Temple and Lehmann bounds for a power plus a logarithm in two dimensions, |m| = 1

In the continuum in two dimensions, H = −∇² + V(r) (ħ = 1, mass ½), with V(r) = r² + 15 ln r. Bound the lowest level E with |m| = 1, using N-term polynomials in r times r^(3/2) e^(−3r) or in r² times r^(3/2) e^(−2r²) as reduced radial functions. Errors are relative to the kinetic energy.

Bounds are rounded outwards (lower ones down, upper ones up), and Temple's parameter ρ is rounded down. Errors and the gap come from the printed numbers.

Temple's bound, E ≥ ⟨H⟩ − σ²/(ρ − ⟨H⟩) with σ² = ⟨H²⟩ − ⟨H⟩², follows from (H − E)(H − ρ) ≥ 0. It needs a ρ above ⟨H⟩ and no higher than the rest of this sector's spectrum. Interval arithmetic shows V + 0.75/r² ≥ 16.506 + 0.20315196/sinh²(0.87r) − 31.10472981 sech²(0.87r). That Pöschl–Teller potential, a constant plus α²s(s − 1)/sinh²(αr) − α²b(b + 1) sech²(αr) with α = 0.87, s = 1.22 and b = 5.93, adds −α²(b − s − 2n)² to that constant for n nodes. It therefore has its second level at 16.506 − (0.87·2.71)² ≈ 10.947, so take ρ = 10.9. For reference, node counting gives 1.0218547 < E < 1.0218548, with a kinetic energy near 8.02. The tables give the N-term Ritz upper bound, that state's variance and Temple bound, and Lehmann's lower bound. Brackets give errors from the middle of the node count's interval.

For u = r^(3/2) e^(−3r), Hu/u = 9/r − 9 + r² + 15 ln r. ⟨1/r⟩ = 2, ⟨r²⟩ = 5/9 ≈ 0.555556 and ⟨ln r⟩ ≈ −0.535642, so ⟨H⟩ ≈ 1.52093. The square is 81/r² − 162/r + 81 + 18r − 18r² + r⁴ + 225 ln²(r) + 270 ln(r)/r − 270 ln r + 30r² ln r, so ⟨H²⟩ ≈ 486.00 − 324.00 + 81.00 + 12.00 − 10.00 + 0.65 + 128.42 − 469.25 + 144.62 − 1.43 ≈ 48.01 and σ² ≈ 45.70. Temple subtracts 45.70/9.379 ≈ 4.873.
With u normalized and ru added, the matrices of 1, H and H² are S ≈ [[1, 0.666667], [0.666667, 0.555556]], H ≈ [[1.52093, 0.699138], [0.699138, 1.93447]] and G ≈ [[48.0129, −14.2227], [−14.2227, 24.2599]]. From the unrounded entries, Ritz's equation is λ² − 16.6252λ + 22.0805 ≈ 0. Lehmann's bound, the best Temple bound in the span, is the root below ρ of det(G − ρH − λ(H − ρS)), here λ² − 99.5948λ + 84.2211 ≈ 0.
N | Ritz | its σ² | its Temple bound | Lehmann
1 | 1.521 (6.2%) | 45.7 | −3.36 (55%) | −3.36 (55%)
2 | 1.4556 (5.4%) | 29.332 | −1.66 (33%) | 0.85 (2.1%)
3 | 1.071 (0.61%) | 1.93 | 0.87 (1.9%) | 1.000 (0.27%)
4 | 1.0242 (0.029%) | 0.434 | 0.980 (0.52%) | 1.0122 (0.12%)
6 | 1.02228 (0.0053%) | 0.0364 | 1.0185 (0.042%) | 1.0205 (0.017%)
8 | 1.021870 (0.00019%) | 0.0110 | 1.0207 (0.014%) | 1.02150 (0.0044%)
At N = 8 (0.1 s), the Ritz state's innermost 1% of probability carries 93% of σ², and its outermost 1% carries 1%. The node count's ρ = 11.6 would take Lehmann's bound to 1.02154 (0.0039%).

For u = r^(3/2) e^(−2r²), Hu/u = 16 − 15r² + 15 ln r. ⟨r²⟩ = 1/2 = 0.5 and ⟨ln r⟩ ≈ −0.481755, so ⟨H⟩ ≈ 1.273675. The square is 256 − 480r² + 225r⁴ + 225 ln²(r) + 480 ln r − 450r² ln r, so ⟨H²⟩ ≈ 256.00000 − 240.00000 + 84.37500 + 88.49732 − 231.24241 + 52.14488 ≈ 9.77479 and σ² ≈ 8.1525. Temple subtracts 8.1525/9.6263 ≈ 0.8469.
Adding r²u gives S ≈ [[1, 0.5], [0.5, 0.375]], H ≈ [[1.27367, 0.636837], [0.636837, 2.00888]] and G ≈ [[9.77479, 4.88739], [4.88739, 28.0818]]. From the unrounded entries, Ritz's equation is λ² − 14.7973λ + 17.2248 ≈ 0. Lehmann's is λ² − 22.4176λ + 9.38511 ≈ 0.
N | Ritz | its σ² | its Temple bound | Lehmann
1 | 1.274 (3.1%) | 8.15 | 0.42 (7.5%) | 0.42 (7.5%)
2 | 1.274 (3.1%) | 8.15 | 0.42 (7.5%) | 0.42 (7.5%)
3 | 1.068 (0.58%) | 3.18 | 0.74 (3.5%) | 0.80 (2.8%)
4 | 1.057 (0.44%) | 2.67 | 0.78 (3.0%) | 0.81 (2.6%)
6 | 1.0325 (0.13%) | 1.31 | 0.89 (1.6%) | 0.91 (1.4%)
8 | 1.0265 (0.058%) | 0.777 | 0.947 (0.93%) | 0.955 (0.83%)
At N = 8 (0.1 s), the Ritz state's innermost 1% of probability carries 58% of σ², and its outermost 1% carries 5%.

With ρ = 10.9, the tables give at best 1.02150 ≤ E ≤ 1.021870, a gap of 0.0046%.